Freezing one spin at a time: a lower bound for the dication of 2,6-naphthoquinodimethane in the Hubbard model

The neutral parent is C₁₂H₁₀, with the SMILES C=C1C=CC2=CC(=C)C=CC2=C1. Its 12 carbons, numbered in that order, have one π orbital each, and the 13 bonds are 1–2–…–8, 9–10–11–12, 2–12, 5–11 and 7–9. The Hamiltonian is H = −t Σ hᵢⱼ + U Σ nᵢ↑nᵢ↓, where hᵢⱼ = Σσ (c†ᵢσ cⱼσ + h.c.) hops along a bond. Here t = 1 and U = 4, so energies are in units of t.

We bound E₀, the lowest energy of this finite lattice model with 10 π electrons, from below using only 12×12 matrices.

Bounds are rounded outwards (lower ones down, upper ones up), unless marked “about”. Gaps and percentages come from the printed numbers.

The Hückel levels are ±2.358, ±1.852, ±1.329, ±1.311, ±0.700 and ±0.188, so 10 free electrons close a shell below a gap of 0.512. Minimizing the one-body part and the interaction separately gives about −15.10. From above, the best determinant found, which breaks spin symmetry with |n↑ − n↓| up to 0.71, gives −7.556 and a Lanczos vector of spin 0 over 627,264 determinants gives E₀ ≤ −9.264, a correlation energy of 1.708.

Every multiplet has a state with five electrons of each spin. Write H = H↑ + H↓, where H↑ has the up spins' one-body terms and half of the interaction. The down electrons don't move in H↑ (a Falicov–Kimball model), so its minimum is found by freezing them on five atoms, raising those by 2, and filling the lowest five levels. H↓ has the same minimum. There are 792 patterns, in 396 symmetry classes, and all were bounded in interval arithmetic in 0.04 s. These are the lowest eight and the highest two. A bond is cut if just one of its ends holds a frozen electron.

frozen on | equivalent patterns | bonds cut | moving electrons there | energy ≥
{1, 3, 6, 8, 12} | 2 | 8 | 0.65 | −5.3975
{1, 4, 6, 8, 9} | 2 | 8 | 0.63 | −5.3858
{1, 3, 6, 8, 9} | 2 | 8 | 0.66 | −5.3348
{1, 6, 8, 9, 11} | 2 | 9 | 0.67 | −5.3163
{1, 4, 6, 8, 11} | 2 | 9 | 0.67 | −5.3019
{1, 2, 6, 8, 9} | 2 | 7 | 0.65 | −5.2837
{1, 4, 6, 8, 12} | 2 | 8 | 0.72 | −5.2740
{1, 2, 4, 6, 8} | 2 | 7 | 0.66 | −5.2736
{2, 3, 5, 7, 11} | 2 | 10 | 0.97 | −4.2544
{2, 4, 5, 7, 11} | 2 | 10 | 0.98 | −4.2043

With {1, 3, 6, 8, 12} frozen, the filled levels are −2.062, −1.430, −0.927, −0.892 and −0.087, and the next is 0.947. Before rounding, the filled levels add up to the table's first energy, so E₀ ≥ 2×(−5.3975) = −10.7950. That closes 74% of the distance from −15.10 to the upper bound and leaves 90% of the correlation energy.

Nothing yet makes the frozen and the moving electrons share one density, as the two spins do at Sᶻ = 0 in any multiplet. Adding Σ wᵢ(nᵢ↑ − nᵢ↓) to H↑ and subtracting it from H↓ leaves H unchanged, and keeps the halves mirror images. A moving electron now pays wᵢ and a frozen one −wᵢ. The table gives mean densities per spin and atom for the pattern above, each rounded on its own, and tuned values of w, with w₁ = 0.

equivalent atoms | frozen | moving | trial state | w
1, 8 | 1 | 0.08 | 0.38 | 0
2, 7 | 0 | 0.70 | 0.41 | 0.24
3, 9 | 1/2 | 0.35 | 0.44 | 0.16
4, 10 | 0 | 0.64 | 0.44 | 0.16
5, 11 | 0 | 0.57 | 0.43 | 0.22
6, 12 | 1 | 0.16 | 0.39 | 0.12

lowest patterns now | bonds cut | filled levels' sum ≥ | Σw over the pattern | energy ≥
{3, 4, 6, 9, 11} | 9 | −4.1180 | 0.82 | −4.9380
{1, 2, 6, 7, 10} | 7 | −4.1777 | 0.76 | −4.9377
{3, 4, 6, 7, 11} | 8 | −4.0377 | 0.9 | −4.9377
{1, 3, 6, 7, 10} | 8 | −4.2575 | 0.68 | −4.9375
{1, 6, 7, 10, 11} | 7 | −4.1963 | 0.74 | −4.9363
{1, 2, 6, 7, 11} | 8 | −4.1157 | 0.82 | −4.9357

So E₀ ≥ 2×(−4.9380) = −9.8760, and the gap shrinks by 60%, to 36% of the correlation energy. For other U and electron numbers N the same steps give:

U | N | a lowest pattern at w = 0 | bonds cut | E₀ ≥ | with tuned w | E₀ ≤ (determinant)
−4 | 10 | {2, 4, 6, 9, 11} | 12 | −28.005 | −27.853 | −25.618
0.5 | 10 | {1, 3, 6, 8, 12} | 8 | −14.319 | −14.072 | −14.002
2 | 10 | {1, 3, 6, 8, 12} | 8 | −12.451 | −11.712 | −10.771
8 | 10 | {1, 4, 6, 8, 9} | 8 | −9.073 | −8.282 | −5.255
16 | 10 | {1, 4, 6, 8, 9} | 8 | −7.770 | −7.404 | −4.294
4 | 8 | {1, 6, 8, 10} | 6 | −11.760 | −10.744 | −8.650
4 | 12 | {2, 4, 6, 8, 9, 11} | 13 | −8.432 | −8.432 | −5.991